Energy bounds for the spin-½ transverse-field Ising chain with bonds from the substitution A → AAB, B → AA

An infinite chain has spins Sₙ of length ½ (ħ = 1). A bond of type A adds −0.5 SˣₙSˣₙ₊₁ to H, and one of type B adds −SˣₙSˣₙ₊₁. Each site adds −0.75 Sᶻₙ. The letters are those of the infinite word that A → AAB, B → AA generates. Bound the ground-state energy per site, e.

Bounds are rounded outwards (lower ones down, upper ones up). Gaps come from the printed bounds.

The word begins AABAABAAAABAABAAAABAABAA. The letter counts transform by [[2, 2], [1, 0]], with leading eigenvalue 1 + √3, so A and B have frequencies −1 + √3 and 2 − √3. Counting longer words in the substituted ones gives theirs likewise. Share each term equally among the windows of three spins that hold it. H is the sum of the windows' operators, so e is at least the mean of their lowest levels.

bonds | frequency | operator | lowest level
AA | −3 + 2√3 | −0.25 Sˣ₁Sˣ₂ − 0.25 Sˣ₂Sˣ₃ − 0.25 Sᶻ₁ − 0.25 Sᶻ₂ − 0.25 Sᶻ₃ | −0.39061
AB | 2 − √3 | −0.25 Sˣ₁Sˣ₂ − 0.5 Sˣ₂Sˣ₃ − 0.25 Sᶻ₁ − 0.25 Sᶻ₂ − 0.25 Sᶻ₃ | −0.41299
BA | 2 − √3 | −0.5 Sˣ₁Sˣ₂ − 0.25 Sˣ₂Sˣ₃ − 0.25 Sᶻ₁ − 0.25 Sᶻ₂ − 0.25 Sᶻ₃ | −0.41299

So e ≥ −0.40261.

On four spins equal shares give −0.3998. Shares may depend on the word, if they still add up along the chain. These optimized and rounded ones do better:

bonds | frequency | operator | lowest level
AAA | −5 + 3√3 | −0.12 Sˣ₁Sˣ₂ − 0.26 Sˣ₂Sˣ₃ − 0.12 Sˣ₃Sˣ₄ − 0.38 Sᶻ₂ − 0.36 Sᶻ₃ − 0.01 Sᶻ₄ | −0.3859
AAB | 2 − √3 | −0.12 Sˣ₁Sˣ₂ − 0.24 Sˣ₂Sˣ₃ − 0.22 Sˣ₃Sˣ₄ − 0.36 Sᶻ₂ − 0.28 Sᶻ₃ − 0.03 Sᶻ₄ | −0.3534
ABA | 2 − √3 | −0.14 Sˣ₁Sˣ₂ − 0.56 Sˣ₂Sˣ₃ − 0.14 Sˣ₃Sˣ₄ − 0.02 Sᶻ₁ − 0.42 Sᶻ₂ − 0.42 Sᶻ₃ − 0.03 Sᶻ₄ | −0.4742
BAA | 2 − √3 | −0.22 Sˣ₁Sˣ₂ − 0.24 Sˣ₂Sˣ₃ − 0.12 Sˣ₃Sˣ₄ − 0.04 Sᶻ₁ − 0.3 Sᶻ₂ − 0.34 Sᶻ₃ − 0.01 Sᶻ₄ | −0.3625

So e ≥ −0.3946.

From above, cut the chain into blocks in symmetrized ground states, so that cut bonds average to zero. For example, open blocks have ground energies −0.760 for A, −0.791 for B, −1.531 for AAA, −1.562 for AAB and −1.562 for ABA. Optimized cuts give e ≤ −0.3868 for blocks of up to 2 spins, −0.3908 for 4, −0.3918 for 6, −0.3924 for 8, −0.3926 for 10, −0.3928 for 12 and −0.39300 for 14. With up to six, the main blocks are BAABA (29% of the spins), ABAAA (29%) and ABAAB (22%). After 7 substitutions A and B become blocks of 1224 and 896 spins that tile the chain with the frequencies of A and B. On them, matrix-product states of bond dimension 16 have energies of at most −481.9849 and −352.8422, so the mean energy over the mean length gives e ≤ −0.393782.

In the optimized lower bounds below, each window may pass to the next any operator on their common spins, which can beat the shares printed above. A gap is the distance to −0.393782, as a fraction of |e| ≈ 0.393782.

spins | words | equal shares | gap | optimized | gap | time
3 | 3 | −0.40261 | 2.2% | −0.3969 | 0.79% | 0.09 s
4 | 4 | −0.3998 | 1.5% | −0.39451 | 0.18% | 0.1 s
5 | 6 | −0.3984 | 1.2% | −0.39398 | 0.050% | 0.3 s
6 | 7 | −0.3975 | 0.94% | −0.393871 | 0.023% | 2 s

Hence −0.393871 ≤ e ≤ −0.393782. The lower bound comes from the optimized windows of six spins in this table, by a separate certificate that is not printed.